Bounding an observable with 2-RDM conditions: 6 electrons in 6 orbitals of FeCl₃⁺

FeCl₃⁺, trigonal planar at the metal. Bond lengths in Å: Fe–Cl2, Fe–Cl3, Fe–Cl4 2.10. We keep 6 electrons in 6 localized ROHF/def2-SVP orbitals of the quintet, and freeze the other 70. Filled in the mean field: 1 = σ(Fe–Cl3). Half filled: 2 = d(Fe), 3 = d′(Fe), 4 = d′′(Fe), 5 = d′′′(Fe). Empty: 6 = d(Fe) − p(Cl2) − p(Cl3) − p(Cl4).

H = Σ h_pq E_pq + ½ Σ (pq|rs)(E_pq E_rs − δ_qr E_ps), where E_pq = a_p†a_q + b_p†b_q, and a and b annihilate up and down electrons. Our bounds are for this finite model, defined by these rounded integrals, with h_pq = h_qp, (pq|rs) = (qp|rs) = (rs|pq) and all others zero. All energies are in millihartree.
h11 = −4255, h22 = −4960, h33 = −4978, h44 = −4966, h55 = −4836, h66 = −2632, h12 = −55, h16 = 1128, h25 = 1, h26 = −6, h34 = −2
(11|11) = 619, (11|22) = 678, (11|33) = 692, (11|44) = 686, (11|55) = 695, (11|66) = 381, (22|22) = 935, (22|33) = 887, (22|44) = 887, (22|55) = 830, (22|66) = 395, (33|33) = 942, (33|44) = 868, (33|55) = 844, (33|66) = 401, (44|44) = 942, (44|55) = 844, (44|66) = 400, (55|55) = 890, (55|66) = 406, (66|66) = 312
(12|12) = 28, (13|13) = 26, (14|14) = 25, (15|15) = 14, (16|16) = 119, (23|23) = 26, (24|24) = 26, (25|25) = 41, (26|26) = 12, (34|34) = 37, (35|35) = 35, (36|36) = 10, (45|45) = 36, (46|46) = 10, (56|56) = 6
(11|12) = 9, (11|16) = −181, (11|26) = −2, (11|34) = 1, (22|12) = 12, (22|16) = −240, (22|26) = 2, (33|12) = 26, (33|16) = −244, (33|25) = 6, (33|26) = −8, (44|12) = −3, (44|16) = −245, (44|25) = −6, (44|26) = 11, (55|12) = 10, (55|16) = −246, (55|26) = 2, (66|12) = 3, (66|16) = −57
(12|16) = −5, (12|26) = −17, (12|34) = 5, (13|23) = −7, (13|24) = −3, (13|36) = −15, (13|45) = −13, (14|23) = −2, (14|24) = 8, (14|35) = 13, (14|46) = −15, (15|25) = 1, (15|34) = −1, (15|56) = −8, (16|26) = −2, (23|35) = −3, (23|36) = 5, (23|45) = 9, (23|46) = 1, (24|35) = 9, (24|36) = 2, (24|45) = 3, (24|46) = −4, (25|34) = −18, (26|34) = −3, (35|46) = −8, (36|45) = 8

We want two-sided bounds on A = E61, the one-electron density matrix element between σ(Fe–Cl3) and orbital 6, in the lowest quintet. Which conditions matter for it? The variational 2-RDM (two-electron reduced density matrix) lower bound, or bootstrap, is a semidefinite program. Its unknowns are the one- and two-body moments (expectation values), and it minimizes ⟨H⟩ under conditions that the true state meets. The moments that it finds, the minimizer, need not be those of any state. They can be taken real, and averaged over spin rotations and the changes of orbitals' signs that leave H unchanged. For an open shell, averaging over rotations makes the program smaller but the bound weaker. We start with the sum rules ⟨N⟩ = 6, ⟨E_pq N⟩ = 6⟨E_pq⟩ and ⟨S²⟩ = 6, and with ⟨O†O⟩ ≥ 0 for every O that removes two electrons (the P condition), adds two (Q) or moves one (G). To bound A, we minimize ⟨A⟩ or ⟨−A⟩ instead, with the ceiling ⟨H⟩ ≤ −17301.32, which is just above the energy of CI in the configurations 211110, 111111, 011112 and 021111. We build several such CI states with the help of the exact eigenvector, and pick one with a small error. At each step we try further conditions, going on to larger ones, up to a limit, if none gains much. We shortlist them by their results, and from that list keep the cheapest that narrows the range at least half as much as the best. Tables also give the gain in the energy bound.

For orbital 1, say, α1 = a1†a1, β1 = b1†b1, α1′ = 1 − α1, n1 = E11, m1 = 2 − n1, S1 is its spin, and z1, s1 and d1 project on zero, single and double occupation. A configuration lists the number of electrons in each orbital. We compare with a trial state, here the lowest quintet eigenvector, at −17301.400. Its main configurations, with their weights rounded down, are 211110 88.0%, 111111 8.1%, 011112 3.7%. Numbers are computed in floating point unless they are called proved. Proved bounds are rounded outwards. Unproved energies and gains can be off by 1 in their last digit, as we round them so that they add up. Working uses the printed numbers, an expectation value given without working uses the unrounded moments, and a 0 may be a small number rounded.

The trial state has ⟨A⟩ = 0.1091. Adding λA to H, made Hermitian, would change its energy by λ⟨A⟩ − ½χλ² to second order, with χ = 1.31 per hartree. So actual states with a small extra energy g can shift ⟨A⟩ by about √(2χg). P, Q and G bound the energy by −17305.791, which is g = 4.471 below the ceiling, and that suggests a range of ±0.1082. Diagonalizing H + λA for all λ shows that actual quintet states within that g shift it by −0.1143 and +0.1034 at most.

Step 1. The range is 0.0091 to 0.2197, a width of 0.2106. We always look at the end that is further from the trial state's value. Here that is the upper end, the minimizer of ⟨−A⟩. We show a few of the moments, rounded, in units of 10⁻⁴. We mostly pick ones that differ a lot from the trial state's, or that A or a test below depends on.
moment | meaning | trial state | minimizer
z1 | σ(Fe–Cl3) empty | 379 | 672
S1·S4 | spin correlation of σ(Fe–Cl3) and d′′(Fe) | 75 | 338
S1·S5 | spin correlation of σ(Fe–Cl3) and d′′′(Fe) | 102 | 385
S1·S6 | spin correlation of σ(Fe–Cl3) and orbital 6 | 97 | −277
E61 | an electron from σ(Fe–Cl3) to orbital 6 | 1091 | 2197
E61² | a pair from σ(Fe–Cl3) to orbital 6 | −3645 | −4123
E61n6 | an electron from σ(Fe–Cl3) to orbital 6, times electrons in orbital 6 | −284 | −723
Against the trial state, the minimizer changes the terms of H that move no electrons by +20.61. Among the others, it saves most on moving an electron from σ(Fe–Cl3) to orbital 6 (−14.12), then a pair from σ(Fe–Cl3) to orbital 6 (−5.69).

In the first two steps we search separately for broken equations ⟨[H, E_pq]⟩ = 0, and may reserve a numbered test for one of them, even if other kinds of test promise more. To find the other numbered tests, we scan thousands of simple inequalities at the minimizer, and pick a few that it breaks, favouring short ones with a large estimated gain.

(1) An eigenstate's energy doesn't change to first order when orbital 6 is rotated into σ(Fe–Cl3), so ⟨[H, E16]⟩ = 0. We write out the commutator's largest terms, with the moments as plain numbers, and add the others last.
⟨[H, E16]⟩ = ⟨−474 E61 − 124 E61² − 181.5 m1 + 362 z1 + 307 E61n6 + 62 m1n6 + 56.5 n6 + …⟩ = −474(0.2197) − 124(−0.4123) − 181.5(0.2086) + 362(0.0672) + 307(−0.0723) + 62(0.3252) + 56.5(0.2084) + (−17.56) ≈ −74.37, which is impossible.

(2) The spin of d′′′(Fe) can couple to σ(Fe–Cl3) only while that holds one electron, and S1·S5 is −¾ in a singlet and ¼ in a triplet. So S1·S5 ≤ ¼ s1.
⟨¼ s1 − S1·S5⟩ = ¼(743) − 385 ≈ −199, which is impossible. The trial state gives 102.

(3) While σ(Fe–Cl3) holds one electron, the other orbitals have spin 3/2 or 5/2, to make 2 in all. Then S1·S = ½(S² + S1² − (S − S1)²) is 3/2 or −1. So S1·S ≤ (3/2) s1.
⟨S1·S⟩ = ⟨¾ s1 + S1·S2 + S1·S3 + S1·S4 + S1·S5 + S1·S6⟩ = ¾(743) + 307 + 339 + 338 + 385 + (−277) ≈ 1649
⟨(3/2) s1 − S1·S⟩ = (3/2)(743) − 1649 = −534.5, which is impossible. The trial state gives 193.

Erdahl's T1 condition is ⟨O†O + OO†⟩ ≥ 0 for any sum O of products of three annihilators. The three-body terms cancel. T2 is like T1, but for products of a creator followed by two annihilators. Three sets in braces give the orbitals for each of O's three factors. We can ask that a few orbitals have a positive reduced density matrix, with only the electron numbers and spins that the other orbitals can complete. Its higher moments are new unknowns, shared with any other condition on those orbitals. The Brillouin conditions are ⟨[H, E_pq]⟩ = 0, which holds in any eigenstate.
A condition's cost is its number of Lagrange multipliers: one for an equation or inequality, and r(r + 1)/2 for each spin block with r rows, which makes 2034 for P, Q and G.
To search for good orbitals for a type of condition, we estimate the gains of many choices for the end that we look at, solve with up to three of the most promising, and list the best for that end. Other candidates may just take the orbitals of a numbered test. In all we solve with 9 conditions, and list 8.
condition | cost | energy gain | least ⟨A⟩ | greatest ⟨A⟩ | width
(3) alone | 1 | 0.390 | 0.0091 | 0.2114 | 0.2023
(1) alone | 1 | 0.000 | 0.0862 | 0.1514 | 0.0652
(3) for every choice of orbitals | 6 | 0.390 | 0.0093 | 0.2114 | 0.2021
Brillouin conditions | 15 | 0.000 | 0.0865 | 0.1512 | 0.0647
(2) for every choice of orbitals | 30 | 0.172 | 0.0138 | 0.2120 | 0.1982
T2 on {2,4,5}†{1,6}{1,6} | 84 | 1.978 | 0.0337 | 0.1942 | 0.1605
density matrices of {1,4,6} and {1,5,6} | 98 | 0.993 | 0.0225 | 0.2089 | 0.1864
T1 on {1,6}{1,6}{2,4,5,6} | 111 | 2.050 | 0.0347 | 0.1928 | 0.1581
The Brillouin conditions close 0% of the energy gap, but 69% of the range. We keep (1) alone.

Step 2. We look at the upper end, the minimizer of ⟨−A⟩.
moment | meaning | trial state | minimizer
d6 | orbital 6 doubly occupied | 378 | 959
m1 | holes in σ(Fe–Cl3) | 1573 | 2498
S1·S5 | spin correlation of σ(Fe–Cl3) and d′′′(Fe) | 102 | 407
S2·S6 | spin correlation of d(Fe) and orbital 6 | −279 | −395
E61 | an electron from σ(Fe–Cl3) to orbital 6 | 1091 | 1514

(4) The spin of orbital 6 can't pair fully with d(Fe), d′(Fe), d′′(Fe) and d′′′(Fe) at once. They have spin j ≤ 2, and its product with a spin ½ is at least −(j + 1)/2. So S6·(S2 + S3 + S4 + S5) ≥ −(3/2) s6.
⟨(3/2) s6 + S2·S6 + S3·S6 + S4·S6 + S5·S6⟩ = (3/2)(440) + (−395) + (−364) + (−380) + (−175) = −654, which is impossible. The trial state gives 203.

(5) W = 3 S4·S6 + 2 S2·S6 vanishes unless orbital 6 has an unpaired electron. If only orbital 4 has one too, W ≥ −9/4, and if only 2 has, W ≥ −3/2. If both have, W is 5/4 in the quartet and −5/4 ± ½√7 in the doublets. So, rounding down, W ≥ −(21/8) s6.
⟨(21/8) s6 + 3 S4·S6 + 2 S2·S6⟩ = (21/8)(440) + 3(−380) + 2(−395) = −775, which is impossible. The trial state gives 787.

Braces limit O to some orbitals. A triangle inequality says that the probabilities of an occupation pattern on three spin orbitals and of its opposite have a nonnegative sum.
We solve with 12 conditions, and list 9.
condition | cost | energy gain | least ⟨A⟩ | greatest ⟨A⟩ | width
(4) alone | 1 | 0.000 | 0.0862 | 0.1491 | 0.0629
Brillouin conditions | 15 | 0.000 | 0.0865 | 0.1512 | 0.0647
density matrix of {2,4,6} | 49 | 0.014 | 0.0864 | 0.1499 | 0.0635
(5) for every choice of orbitals | 120 | 0.000 | 0.0862 | 0.1502 | 0.0640
density matrix of {1,2,5,6} | 141 | 1.207 | 0.0905 | 0.1418 | 0.0513
density matrices of {1,2,6}, {1,4,6} and {1,5,6} | 147 | 2.135 | 0.0924 | 0.1368 | 0.0444
T1 on {1,6}{1,6}{2,3,4,5,6} | 181 | 3.667 | 0.0971 | 0.1226 | 0.0255
T1 on {1,2,4,6} | 220 | 1.321 | 0.0905 | 0.1426 | 0.0521
all triangle inequalities | 440 | 0.417 | 0.0885 | 0.1510 | 0.0625
The Brillouin conditions close 0% of the energy gap, and 1% of the range. We keep the density matrices of {1,2,6}, {1,4,6} and {1,5,6}.

Step 3. We look at the upper end, the minimizer of ⟨−A⟩.
moment | meaning | trial state | minimizer
z1 | σ(Fe–Cl3) empty | 379 | 741
S1·S3 | spin correlation of σ(Fe–Cl3) and d′(Fe) | 77 | 416
S3·S6 | spin correlation of d′(Fe) and orbital 6 | −263 | 25
E61 | an electron from σ(Fe–Cl3) to orbital 6 | 1091 | 1368
E61² | a pair from σ(Fe–Cl3) to orbital 6 | −3645 | −5014

(6) The spin of d′(Fe) can couple to σ(Fe–Cl3) only while that holds one electron. So S1·S3 ≤ ¼ s1.
⟨¼ s1 − S1·S3⟩ = ¼(712) − 416 = −238, which is impossible. The trial state gives 127.

(7) This tests the amplitude for moving an electron from σ(Fe–Cl3) to orbital 6 with the T1 operators u = a1b3a6, v = b1a3a6 and w = a1b1a3, writing (u,v) for ⟨u†v + vu†⟩.
(u,u) = ⟨α1β3α6 + α1′β3′α6′⟩ = ⟨α1′ − α1′β3 − α1′α6 + β3α6⟩ = 1097 − 686 − 928 + 537 = 20
(v,v) = ⟨β1α3α6 + β1′α3′α6′⟩ = ⟨β1′ − β1′α3 − β1′α6 + α3α6⟩ = 1097 − 686 − 900 + 554 = 65
(w,w) = ⟨α1β1α3 + α1′β1′α3′⟩ = ⟨α3 + α1′β1′ − α1′α3 − β1′α3⟩ = 5000 + 741 − 409 − 686 = 4646
(u,v) = ⟨−a1†b3†b1a3⟩ = 277
(u,w) = ⟨a6†b3†b1a3⟩ = 731
(v,w) = ⟨−a6†a1β1′ + a6†a1α3⟩ = −(−279) + (−24) = 255
For O = 5u − 4v − w, (O,O) = 25(20) + 16(65) + 4646 − 40(277) − 10(731) + 8(255) = −10164, which is impossible. The trial state gives 1973.

Doublet or quartet limits O to that spin. The stability condition is ⟨[O†, [H, O]]⟩ ≥ 0 for every combination O of the E_pq, which keeps N and S and so can't lower the energy.
We solve with 13 conditions, and list 10.
condition | cost | energy gain | least ⟨A⟩ | greatest ⟨A⟩ | width
(6) alone | 1 | 0.259 | 0.0924 | 0.1317 | 0.0393
T1 on {1}{3}{1,6} | 7 | 0.765 | 0.0937 | 0.1283 | 0.0346
density matrix of {1,3} | 13 | 0.266 | 0.0924 | 0.1316 | 0.0392
Brillouin conditions | 15 | 0.015 | 0.0925 | 0.1365 | 0.0440
doublet T2 on {1,6}†{1,3}{3,6} | 105 | 1.608 | 0.0977 | 0.1217 | 0.0240
(7) for every choice of orbitals | 120 | 0.751 | 0.0931 | 0.1295 | 0.0364
quartet T1 | 210 | 0.000 | 0.0924 | 0.1368 | 0.0444
quartet T2 on {1,2,4,6} | 300 | 0.000 | 0.0924 | 0.1364 | 0.0440
T2 on {1,3,6} | 423 | 1.623 | 0.0979 | 0.1216 | 0.0237
stability condition | 666 | 0.000 | 0.0924 | 0.1368 | 0.0444
We keep doublet T2 on {1,6}†{1,3}{3,6}.

T2′ extends T2 by letting each of its two squares add its own single annihilators, on any of the same orbitals, to O.
For comparison, we add whole conditions to P, Q and G in place of ours.
condition | cost | energy gap | width | width with the Brillouin conditions too
all of T1 | 2695 | 0.020 | 0.0324 | 0.0089
all of T2′ | 30201 | 0.001 | 0.0292 | 0.0080

For the member of the multiplet with Sz = S, which S₊ annihilates, instead of the average over rotations, P, Q and G alone would cost 5772 and leave an energy gap of 0.000.

For the conditions that we kept, the Lagrange multipliers write A and −A as constants plus terms with nonnegative expectation values (sum-of-squares certificates, too long to print). Rounding them and the trial state, checking in exact arithmetic and rounding the result outwards proves 0.0977 ≤ ⟨A⟩ ≤ 0.1218.